Quantum free energy of two coupled double wells at T = 1

With ħ and Boltzmann's constant 1, H = (p_x² + p_y²)/2 + V on the whole plane, and V = −(3/2)x² − (1/2)xy − (3/2)y² + x⁴ + y⁴. Bound F = −T ln Z, where Z = tr e^(−H/T).

Bounds are rounded outwards (lower ones down, upper ones up), and the gaps between them come from the printed numbers, unless stated otherwise.

Take a Gaussian state centred at 0 with covariances [5/11, 1/11; 1/11, 5/11] in position and [5/4, −1/12; −1/12, 5/4] in momentum. By Wick, ⟨x⁴⟩ = 75/121, ⟨y⁴⟩ = 75/121, ⟨x²⟩ = 5/11, ⟨xy⟩ = 1/11 and ⟨y²⟩ = 5/11, so ⟨H⟩ = 5/4 + 75/121 + 75/121 − 15/22 − 1/22 − 15/22 = 523/484. The covariances' product has eigenvalues (n + ½)² = 16/33, 7/11, and those Bose occupations give the entropy S = Σ[(n + 1)ln(n + 1) − n ln n] ≈ 1.23296. Any state has ⟨H⟩ − TS ≥ F (Gibbs–Bogoliubov), so F ≤ −0.1523.

Oscillator states |n,m⟩ of frequencies 3/2 and 3/2 have ⟨H⟩ = (2/3)n² + (2/3)m² + (5/12)n + (5/12)m + 5/12, whose lowest values are 0.417, 1.500, 1.500, 2.583, 3.917, 3.917. By Peierls's inequality their Boltzmann factors sum to at most Z, so all those with n, m ≤ 17 together give F ≤ −0.2120.

From below, V = (2/3)x² − (1/2)xy + (2/3)y² − 169/72 + P with P = (x² − 13/12)² + (y² − 13/12)² ≥ 0. Dropping P lowers every level, and leaves a harmonic well with floor −169/72, Hessian [4/3, −1/2; −1/2, 4/3] and ω² = 5/6, 11/6. The floor plus Σ T ln(2 sinh(ω/2T)), about −2.3472 − 0.0567 + 0.3783, gives F ≥ −2.0256.

Golden–Thompson, tr e^(A+B) ≤ tr e^A e^B, puts F above its classical value: Z ≤ (T/2π) ∫e^(−V/T). The first factor is 0.159155, and interval arithmetic puts the integral at most 14.469, so F ≥ −0.8342.

Jensen's inequality for paths about their centroid (Feynman–Hibbs) smears V with variance 1/(12T) = 1/12 into x⁴ + y⁴ − x² − (1/2)xy − y² − 5/24. The same formula then bounds Z from below, with an integral of at least 9.7156, so F ≤ −0.4358.

Another split, picked for its gap in a larger basis, is V = (9/2)x² − (1/2)xy + (9/2)y² − 18 + P with P = (x² − 3)² + (y² − 3)². Now keep P, and let Π project on the harmonic well's states of few quanta. The levels of ΠHΠ bound F from above. Replacing P by the smaller PΠ(ΠPΠ)⁻¹ΠP (Bazley–Fox) bounds it from below, and changes only finitely many harmonic levels, so the rest sum exactly. Gaps are relative to the estimated mean energy above V's minimum, Δ ≈ 2.53.
quanta | states | F ≥ | F ≤ | gap/Δ | time
1 | 3 | −10.220 | 0.737 | 433% | <0.01 s
2 | 6 | −7.592 | 0.136 | 305% | <0.01 s
4 | 15 | −2.491 | −0.337 | 85% | <0.01 s
6 | 28 | −0.522 | −0.450 | 2.8% | <0.01 s
8 | 45 | −0.4712 | −0.4673 | 0.15% | 0.01 s
12 | 91 | −0.469428 | −0.469376 | 0.0021% | 0.03 s
16 | 153 | −0.4694127 | −0.4694117 | 4.0×10⁻⁵% | 0.06 s
With 28 states the first levels lie in [0.228, 0.233], [1.00, 1.08], [1.47, 1.52], [2.19, 2.26], [3.19, 3.24], [3.28, 3.36]. With the first split, 45 states would leave an unrounded gap of 3.4% of Δ. That split's harmonic bound beats the first row's lower bound.

These are the bounds on F over a range of temperatures, with each simple method's parameters chosen anew.
T | harmonic: F ≥ | classical: F ≥ | 153 states | Gaussian: F ≤ | Peierls: F ≤ | Hibbs: F ≤
2 | −4.493 | −2.631 | [−2.385, −2.384] | −1.877 | −2.042 | −2.376
1 | −2.026 | −0.835 | [−0.470, −0.469] | −0.152 | −0.212 | −0.435
1/2 | −1.212 | −0.441 | [0.099, 0.100] | 0.297 | 0.304 | 0.207
1/4 | −0.988 | −0.568 | [0.219, 0.220] | 0.368 | 0.382 | 0.483